H₅⁴⁺ as a centred square, lowest π state: a lower bound from the local energy, built term by term

An electron moves around these fixed nuclei, with positions (x, y, z) in bohr:
  1: charge 1 at (0, 0, 0)
  2: charge 1 at (4, 0, 0)
  3: charge 1 at (0, 4, 0)
  4: charge 1 at (−4, 0, 0)
  5: charge 1 at (0, −4, 0)
E is the lowest level that is odd in z. In atomic units, without the constant repulsion between the nuclei, H = −∇²/2 + V, where V is the sum over the nuclei of −(charge)/(distance from the nucleus). The lowest such state is χ = z times a positive function, as it has no nodes beyond those that its symmetry forces. Since ∇²χ = 0, ∇²(χf) = χΔf, where Δf = ∇²f + 2∇χ·∇f/χ.
A variational calculation with many Gaussians gives E ≈ −0.9621 (computed). The task is to prove a lower bound without a basis set.

Terms that are alike share a coefficient, and are written as sums:
  Σ is over all the nuclei
  Σ_A is over nucleus 1
  Σ_B is over nuclei 2, 3, 4 and 5
  Σ_K is over the pairs (1, 2), (1, 3), (1, 4) and (1, 5), 4.0 apart
  Σ_L is over the pairs (2, 3), (2, 5), (3, 4) and (4, 5), 5.7 apart
  Σ_T is over the triples (1, 2, 3), (1, 2, 5), (1, 3, 4) and (1, 4, 5)
Inside a sum, a, b and d are the electron's distances from the first, second and third nucleus. So |∇a| = 1 and Δa = 4/a, and c = ∇a·∇b is the cosine of the angle between the directions to the two nuclei. Also r² = x² + y² + z².

The local energy of φ = χ exp(−S) is
  W = Hφ/φ = V + ΔS/2 − |∇S|²/2.
For any state ψ of this symmetry, integration by parts gives ⟨ψ|H − W|ψ⟩ = ∫|∇ψ − ψ∇φ/φ|²/2 ≥ 0, so E ≥ inf W (Barta's inequality). Here S must be finite inside the region. It may have cusps, but no kink across a surface, which would add a delta function to W. W is concave in the coefficients of S, so optimizing them is a convex problem with one constraint for each configuration, and only a few constraints are active. Adding a multiple of f to S changes W at the rate Δf/2 − ∇S·∇f. It can raise the best bound by at most its coefficient times the sum of these rates, weighted by the active constraints' Lagrange multipliers. Limits are for ε → 0⁺. Where W diverges, the constraint is that its leading coefficient is not negative, and the rates are those of that coefficient. The rates use the printed coefficients. Multipliers and optimized values are only computed. The multipliers add up to 1, apart from those where W diverges, and negligible ones are left out. “Proved” means that W ≥ the bound was verified for all configurations by interval arithmetic on boxes, with 1/r as a coordinate far away, and with each pole bounded through its coefficient. Proved bounds are rounded down, and the gaps and their percentages come from the bounds and E as printed.

Start with S = α Σ_A(a) + β Σ_B(a), a product of orbitals on all the nuclei. W's poles at the nuclei must not be negative, so α ≥ 1/2 and β ≥ 1/2. But far away all the ∇a are parallel, so |∇S|² tends to at least 25/4, and the best bound is only −25/8. S needs each cusp only near its own nucleus.

Each new term comes from a scan of simple ones, with additive constants sized from the variational calculation. Every candidate in turn is added, with all the coefficients roughly optimized, and one is picked by how close its bound comes to the computed E, with a penalty for a long formula. The other candidates shown are sampled afterwards, favouring those that gain, but leaving out any that beat it or nearly tie. Pairs of the candidates shown are tried too, though some may be skipped. A pair is kept only if it looks clearly better than those tried that include the term picked and have no tiny coefficient. The search also tries dropping a term that it added earlier, or changing any additive constant in it. These tries are reported only when they are adopted.

Round 1. About 120 candidates are tried for a term γf, including these:
  f = ln(1.5 Σ_A(exp(−a)) + Σ_B(exp(−a))).
  f = ln(Σ(1/(5 + a))), for which, with m for the sum, ∇m = Σ((−1/(5 + a)²)∇a), Δm = Σ(2/(5 + a)³ − 4/(a(5 + a)²)) and Δf = Δm/m − |∇m|²/m².
  f = Σ_K(a/(1 + b)), Δf = Σ_K(4/(a(1 + b)) − 4a/(b(1 + b)²) − 2c/(1 + b)² + 2a/(1 + b)³).
  f = ln(Σ(a)), for which, with m for the sum, ∇m = Σ((1)∇a), Δm = Σ(4/a) and Δf = Δm/m − |∇m|²/m².
  f = Σ_K((a − b)²/(a + b)²), Δf = Σ_K(8(a − b)/(a(a + b)²) − 8(a − b)/(b(a + b)²) + 4(1 − c)/(a + b)² − 8(a − b)²/(a(a + b)³) − 8(a − b)²/(b(a + b)³) + 12(1 + c)(a − b)²/(a + b)⁴).
  f = Σ_A(a²/(10 + a)), Δf = Σ_A(10/(10 + a) − 8a/(10 + a)² + 2a²/(10 + a)³).
  f = ln(2 Σ_A(exp(−0.6a)) + Σ_B(exp(−0.6a))).
With all the coefficients optimized again:
  f | best γ | bound
  ln(1.5 Σ_A(exp(−a)) + Σ_B(exp(−a))) | −0.41 | −1.001
  ln(Σ(1/(5 + a))) | −10 | −1.035
  Σ_K(a/(1 + b)) | −0.58 | −1.129
  ln(Σ(a)) | 21 | −2.115
  Σ_K((a − b)²/(a + b)²) | −0.58 | −1.134
  Σ_A(a²/(10 + a)) | −2.7 | −1.072
  ln(2 Σ_A(exp(−0.6a)) + Σ_B(exp(−0.6a))) | −0.81 | −0.975
Keep ln(2 Σ_A(exp(−0.6a)) + Σ_B(exp(−0.6a))), so that S = α Σ_A(a) + β Σ_B(a) + γ ln(2 Σ_A(exp(−0.6a)) + Σ_B(exp(−0.6a))).
With γ = −0.81, β = 0.15 and α = 0.09, E ≥ −0.9752 is proved, which leaves a gap of 0.013 to the computed E.
At the optimum, the active constraints are:
  (1) (1.3, 1.3, 2.1), 2.8 from nucleus 1: multiplier 0.94
  (2) (5.4, 0, 0), 1.4 from nucleus 2: multiplier 0.06
  (3) (ε, 0, 0), on nucleus 1: εW → 2α − 1.02γ − 1 (to three digits), multiplier 0.046

Round 2. About 110 candidates are tried for a term δf, including these:
  f = ln(Σ(1/(1 + a)²)), for which, with m for the sum, ∇m = Σ((−2/(1 + a)³)∇a), Δm = Σ(6/(1 + a)⁴ − 8/(a(1 + a)³)) and Δf = Δm/m − |∇m|²/m².
  f = ln(Σ(1/(3 + a²))), for which, with m for the sum, ∇m = Σ((−2a/(3 + a²)²)∇a), Δm = Σ(8a²/(3 + a²)³ − 10/(3 + a²)²) and Δf = Δm/m − |∇m|²/m².
  f = ln(2 + r²), Δf = 10/(2 + r²) − 4r²/(2 + r²)².
  f = Σ_K((a − b)²/(a + b)²).
With all the coefficients optimized again:
  f | rates at (1), (2), (3) | weighted sum | best δ | bound
  ln(Σ(1/(1 + a)²)) | 0.072, 0.028, −3.4 | −0.087 | −0.018 | −0.9741
  ln(Σ(1/(3 + a²))) | 0.060, −0.081, 0 | 0.052 | 0.22 | −0.9697
  ln(2 + r²) | −0.085, −0.28, 0 | −0.097 | −0.093 | −0.9716
  Σ_K((a − b)²/(a + b)²) | 0.14, −0.018, −8.0 | −0.24 | −0.0084 | −0.9738
Keep ln(Σ(1/(3 + a²))), so that S = α Σ_A(a) + β Σ_B(a) + γ ln(2 Σ_A(exp(−0.6a)) + Σ_B(exp(−0.6a))) + δ ln(Σ(1/(3 + a²))).
With δ = 0.2, γ = −0.98, β = 0.156 and α = 0.058, E ≥ −0.9699 is proved, which leaves a gap of 0.0078.
At the optimum, the active constraints are:
  (1) (1.5, 1.5, 2.6), 3.4 from nucleus 1: multiplier 0.73
  (2) (0, 1.4, 0.3), 1.4 from nucleus 1: multiplier 0.21
  (3) (0, 5.2, 0), 1.2 from nucleus 3: multiplier 0.06

Round 3. About 110 candidates are tried for a term ηf, including these:
  f = Σ_L((a − b)⁴), Δf = Σ_L(16(a − b)³/a − 16(a − b)³/b + 24(1 − c)(a − b)²).
  f = 1/Σ(1/(1 + a)), for which, with m for the sum, ∇m = Σ((−1/(1 + a)²)∇a), Δm = Σ(2/(1 + a)³ − 4/(a(1 + a)²)) and Δf = 2|∇m|²/m³ − Δm/m².
  f = Σ_K(ab/(3 + a + b)), Δf = Σ_K(4a/(b(3 + a + b)) + 4b/(a(3 + a + b)) + 2c/(3 + a + b) − 2a(3 + c)/(3 + a + b)² − 2b(3 + c)/(3 + a + b)² + 4ab(1 + c)/(3 + a + b)³).
  f = 1/(20 + r²), Δf = 8r²/(20 + r²)³ − 10/(20 + r²)².
  f = ln(1.5 Σ_A(exp(−a)) + Σ_B(exp(−a))).
Two more from the sample are left out, because their weighted sums of rates are unreliable.
With all the coefficients optimized again:
  f | rates at (1), (2), (3) | weighted sum | best η | bound
  Σ_L((a − b)⁴) | 30, 70, −1300 | −41 | −0.000041 | −0.9685
  1/Σ(1/(1 + a)) | −0.0409, 0.118, 0.0414 | −0.0026 | no gain (meaning under about 1% of what is left to gain)
  Σ_K(ab/(3 + a + b)) | −0.393, 1.43, −0.820 | −0.036 | no gain
  1/(20 + r²) | 0.0020, −0.0067, 0.0040 | 0.00029 | 1.9 | −0.9695
  ln(1.5 Σ_A(exp(−a)) + Σ_B(exp(−a))) | 0.30, −0.63, −0.52 | 0.056 | 0.10 | −0.9668
Keep ln(1.5 Σ_A(exp(−a)) + Σ_B(exp(−a))), so that S = α Σ_A(a) + β Σ_B(a) + γ ln(2 Σ_A(exp(−0.6a)) + Σ_B(exp(−0.6a))) + δ ln(Σ(1/(3 + a²))) + η ln(1.5 Σ_A(exp(−a)) + Σ_B(exp(−a))).
With η = 0.1, δ = 0.26, γ = −1.256, β = 0.141 and α = 0.062, E ≥ −0.9671 is proved, which leaves a gap of 0.0050.
At the optimum, the active constraints are:
  (1) (0.9, 0.9, 3), 3.3 from nucleus 1: multiplier 0.6
  (2) (0.6, 0.6, 1.3), 1.6 from nucleus 1: multiplier 0.23
  (3) (0, 2.5, 1.2), 1.9 from nucleus 3: multiplier 0.12
  (4) (0, 5.1, 0), 1.1 from nucleus 3: multiplier 0.05

Round 4. About 100 candidates are tried for a term ζf, including these:
  f = Σ_B(ln(3 + a)), Δf = Σ_B(4/(a(3 + a)) − 1/(3 + a)²).
  f = ln(Σ(1/(10 + a)²)), for which, with m for the sum, ∇m = Σ((−2/(10 + a)³)∇a), Δm = Σ(6/(10 + a)⁴ − 8/(a(10 + a)³)) and Δf = Δm/m − |∇m|²/m².
  f = ln(Σ(1/(5 + a))).
  f = ln(Σ(1/(30 + a²))), for which, with m for the sum, ∇m = Σ((−2a/(30 + a²)²)∇a), Δm = Σ(8a²/(30 + a²)³ − 10/(30 + a²)²) and Δf = Δm/m − |∇m|²/m².
  f = ln(0.5 Σ_A(exp(−a)) + Σ_B(exp(−a))).
With all the coefficients optimized again:
  f | rates at (1), (2), (3), (4) | weighted sum | best ζ | bound
  Σ_B(ln(3 + a)) | −0.098, 0.12, 0.18, −0.055 | −0.012 | −0.29 | −0.9652
  ln(Σ(1/(10 + a)²)) | 0.032, −0.046, −0.043, 0.011 | 0.0040 | 1.2 | −0.9647
  ln(Σ(1/(5 + a))) | 0.025, −0.036, −0.033, 0.0085 | 0.0032 | 1.6 | −0.9643
  ln(Σ(1/(30 + a²))) | 0.031, −0.053, −0.044, 0.046 | 0.0034 | 0.45 | −0.9664
  ln(0.5 Σ_A(exp(−a)) + Σ_B(exp(−a))) | 0.36, −0.27, −0.57, −0.70 | 0.051 | 0.013 | −0.9666
Keep ln(Σ(1/(5 + a))), so that S = α Σ_A(a) + β Σ_B(a) + γ ln(2 Σ_A(exp(−0.6a)) + Σ_B(exp(−0.6a))) + δ ln(Σ(1/(3 + a²))) + η ln(1.5 Σ_A(exp(−a)) + Σ_B(exp(−a))) + ζ ln(Σ(1/(5 + a))).
With ζ = 1.56, η = 0.15, δ = 0.06, γ = −1.3, β = 0.1646 and α = 0.0815, E ≥ −0.9644 is proved, which leaves a gap of 0.0023.
At the optimum, the active constraints are:
  (1) (0, 0, 3.4), 3.4 from nucleus 1: multiplier 0.38
  (2) (0.8, 2.7, 2), 2.5 from nucleus 3: multiplier 0.32
  (3) (1.1, 1.1, 0.4), 1.6 from nucleus 1: multiplier 0.26
  (4) (0, 5.15, 0), 1.2 from nucleus 3: multiplier 0.03
  (5) (1.1, 1.1, 2.5), 2.9 from nucleus 1: multiplier 0.01
  (6) (ε, 0, 0), on nucleus 1: εW → 2α − 1.02γ − 1.91η − 0.124ζ − 1 (to three digits), multiplier 0.0058

Round 5. About 80 candidates are tried for a term κf, including these:
  f = ln(Σ(a)).
  f = Σ_T(1/(a + b + d)).
  f = Σ_K((a − b)⁴), Δf = Σ_K(16(a − b)³/a − 16(a − b)³/b + 24(1 − c)(a − b)²).
  f = Σ_L((a − b)²), Δf = Σ_L(20 − 8a/b − 8b/a − 4c).
One more from the sample is left out, because its weighted sum of rates is unreliable.
With all the coefficients optimized again:
  f | rates at (1), (2), (3), (4), (5), (6) | weighted sum | best κ | bound
  ln(Σ(a)) | −0.0577, −0.0212, 0.117, −0.0858, −0.0249, 0.125 | −0.00039 | no gain
  Σ_T(1/(a + b + d)) | 0.025, 0.012, −0.059, 0.027, 0.016, −0.13 | −0.0018 | −0.12 | −0.96414
  Σ_K((a − b)⁴) | 69, 10, −160, −380, 47, −2000 | −35 | −0.000017 | −0.96380
  Σ_L((a − b)²) | 4.6, −3.2, 0.44, −27, 2.9, 0 | 0.057 | no gain
Keep Σ_K((a − b)⁴), so that S = α Σ_A(a) + β Σ_B(a) + γ ln(2 Σ_A(exp(−0.6a)) + Σ_B(exp(−0.6a))) + δ ln(Σ(1/(3 + a²))) + η ln(1.5 Σ_A(exp(−a)) + Σ_B(exp(−a))) + ζ ln(Σ(1/(5 + a))) + κ Σ_K((a − b)⁴).
With κ = −0.000017, ζ = 1.8, η = 0.14, δ = 0.04, γ = −1.2621, β = 0.1709 and α = 0.087, E ≥ −0.96386 is proved, which leaves a gap of 0.0018.

So far, S = 0.087 Σ_A(a) + 0.1709 Σ_B(a) − 1.2621 ln(2 Σ_A(exp(−0.6a)) + Σ_B(exp(−0.6a))) + 0.04 ln(Σ(1/(3 + a²))) + 0.14 ln(1.5 Σ_A(exp(−a)) + Σ_B(exp(−a))) + 1.8 ln(Σ(1/(5 + a))) − 0.000017 Σ_K((a − b)⁴)
gives E ≥ −0.96386. The gap is 0.18% of the binding energy, −E.

The search went further. Those steps are left out, as each gained little or was not proved, but they did lead to a better bound. The best one proved is E ≥ −0.96346, which leaves a gap of 0.0014, and comes from
  S = 0.0865 Σ_A(a) + 0.1762 Σ_B(a) − 1.178 ln(2 Σ_A(exp(−0.6a)) + Σ_B(exp(−0.6a))) + 0.035 ln(Σ(1/(3 + a²))) + 0.11 ln(1.5 Σ_A(exp(−a)) + Σ_B(exp(−a))) + 2 ln(Σ(1/(5 + a))) − 0.00006 Σ_K((a − b)⁴) + 0.07 ln(20 + r²) − 0.016z²/(2 + r²)².